Temple's bound with a proved gap for a 16-site piece of the square lattice in the Hubbard model

The sites, with one orbital each, lie on a square grid:

 1   2   3   4   5   6
 7   8       9      10
    11  12  13  14  15
        16

The 18 nearest-neighbour bonds are 1–2–3–4–5–6, 7–8, 11–12–13–14–15, 1–7, 2–8, 4–9, 6–10, 8–11, 9–13, 10–15 and 12–16. The Hamiltonian is H = −Σ tᵢⱼhᵢⱼ + U Σ nᵢ↑nᵢ↓, where hᵢⱼ = Σσ (c†ᵢσ cⱼσ + h.c.) hops along a bond. The hopping tᵢⱼ is −0.2 on the diagonals 1–8, 2–7, 3–8, 3–9, 5–9, 5–10, 7–11, 8–12, 9–12, 9–14, 10–14, 11–16 and 13–16, and 1 on the other bonds, with U = 2.

With five electrons and total spin 3/2, this finite lattice model has 24,752 multiplets, with energies E₀ ≤ E₁ ≤ …. We bound E₀ from both sides, using only products of the Hamiltonian with vectors.

Bounds are rounded outwards: lower ones (including Temple's ρ) down, and upper ones (the mean energies) up. Differences and percentages come from the printed numbers.

Temple's inequality says that a state with mean energy m and variance σ² gives E₀ ≥ m − σ²/(ρ − m), provided that m < ρ ≤ E₁. It follows from ⟨(H − E₀)(H − ρ)⟩ ≥ 0. A Ritz value for E₁ is an upper bound, so it can't serve as ρ. But the repulsion is positive, so no level Eⱼ falls as U grows, and at U = 0 all are known. The one-electron levels are −2.1052, −1.9046, −1.7575, −1.4985, −1.2015, −0.8674, −0.6912, −0.3923, −0.1169, 0.2765, 0.5081, 1.1875, 1.5992, 1.9283, 2.2869 and 2.7486. Listing their occupations from the lowest up, the free quartets begin:

level | occupations | energy
E₀ | 2111 | −9.3710
E₁ | 1211 | −9.1704
E₂ | 21101 | −9.0740
E₃ | 1121 | −9.0233
E₄ | 12101 | −8.8734
E₅ | 21011 | −8.8150

The free E₁ gives ρ = −9.171, but at U = 2 the best trial state has m = −8.9947779, which is above it. So start from E₄ ≥ −8.874 and raise U in steps, with the start and the steps planned from the numerical low spectrum up to the final U. Eⱼ ≥ x means that at most j levels lie below x, so finding i of them in a window under x leaves at most j − i below the window, there and at all larger U. Residuals verify each value to 10⁻⁴ (0.4 s in all, without the planning).

U | known | eigenvalues found below that | conclusion
0.6 | E₄ ≥ −8.874 | −8.8774 | E₃ ≥ −8.878
0.8 | E₃ ≥ −8.878 | −8.8870 | E₂ ≥ −8.888
1.3 | E₂ ≥ −8.888 | −8.8976 | E₁ ≥ −8.898

So ρ = −8.898 is valid at U = 2, whereas such a chain from E₂ or E₃ is estimated to end near −9.08 or −9.05. The trial states are Lanczos vectors grown from the free ground quartet, which has Σ⟨nᵢ↑nᵢ↓⟩ = 0.0147 + 0.0561 + 0.0206 + 0.0496 + 0.0084 + 0.0048 + 0.0105 + 0.0388 + 0.0083 + 0.0024 + 0.0101 + 0.0145 + 0.0251 + 0.0045 + 0.0040 + 0.0001 = 0.2725, and so m ≈ −9.3710 + 2×0.2725. The tridiagonal matrix begins with −8.83, −2.60, −3.57, −3.86, −3.29 on its diagonal and 0.89, 2.52, 2.30, 2.51 beside it. Lehmann's bound is Temple's for the vector of the same Krylov space that makes it highest. Widths are shares of the 0.170 that m gains in all.

Lanczos steps | m ≥ E₀ | σ² | ρ − m | Temple | width | Lehmann | width
0 | −8.825 | 0.793 | −0.073 | no bound | – | no bound | –
1 | −8.9506 | 0.122 | 0.0526 | −11.27 | 1364% | −11.04 | 1229%
2 | −8.978 | 0.0324 | 0.080 | −9.39 | 242% | −9.30 | 189%
3 | −8.9863 | 0.0130 | 0.0883 | −9.14 | 90% | −9.084 | 57%
4 | −8.989 | 0.00621 | 0.091 | −9.058 | 41% | −9.029 | 24%
6 | −8.9923 | 0.00282 | 0.0943 | −9.023 | 18% | −9.004 | 6.9%
8 | −8.9935 | 0.00174 | 0.0955 | −9.012 | 11% | −8.9985 | 2.9%
10 | −8.9942 | 0.000977 | 0.0962 | −9.005 | 6.4% | −8.9967 | 1.5%
12 | −8.9945 | 0.000438 | 0.0965 | −8.9991 | 2.7% | −8.9957 | 0.71%
15 | −8.99469 | 0.000131 | 0.09669 | −8.9961 | 0.83% | −8.99507 | 0.22%
20 | −8.994766 | 0.000026 | 0.096766 | −8.99504 | 0.16% | −8.994834 | 0.040%
25 | −8.9947779 | 0.0000041 | 0.0967779 | −8.994821 | 0.025% | −8.994790 | 0.0071%

Taking E₀ ≈ −8.9947779, after three steps the upper bound is off by 0.0085 and Temple's by 0.15. The inequality allows the admixed states to sit at ρ, 0.0968 above E₀, while their typical excitation energy σ²/(m − E₀) is 0.0130/0.0085 ≈ 1.5. The numerical E₁ ≈ −8.803 in place of ρ would narrow Temple's last bracket by a factor of 1.98. Temple's last bound is −8.994821, and Lehmann's best gives −8.994790 ≤ E₀ ≤ −8.9947779. This quartet is nondegenerate, with the next at least 0.0967779 higher.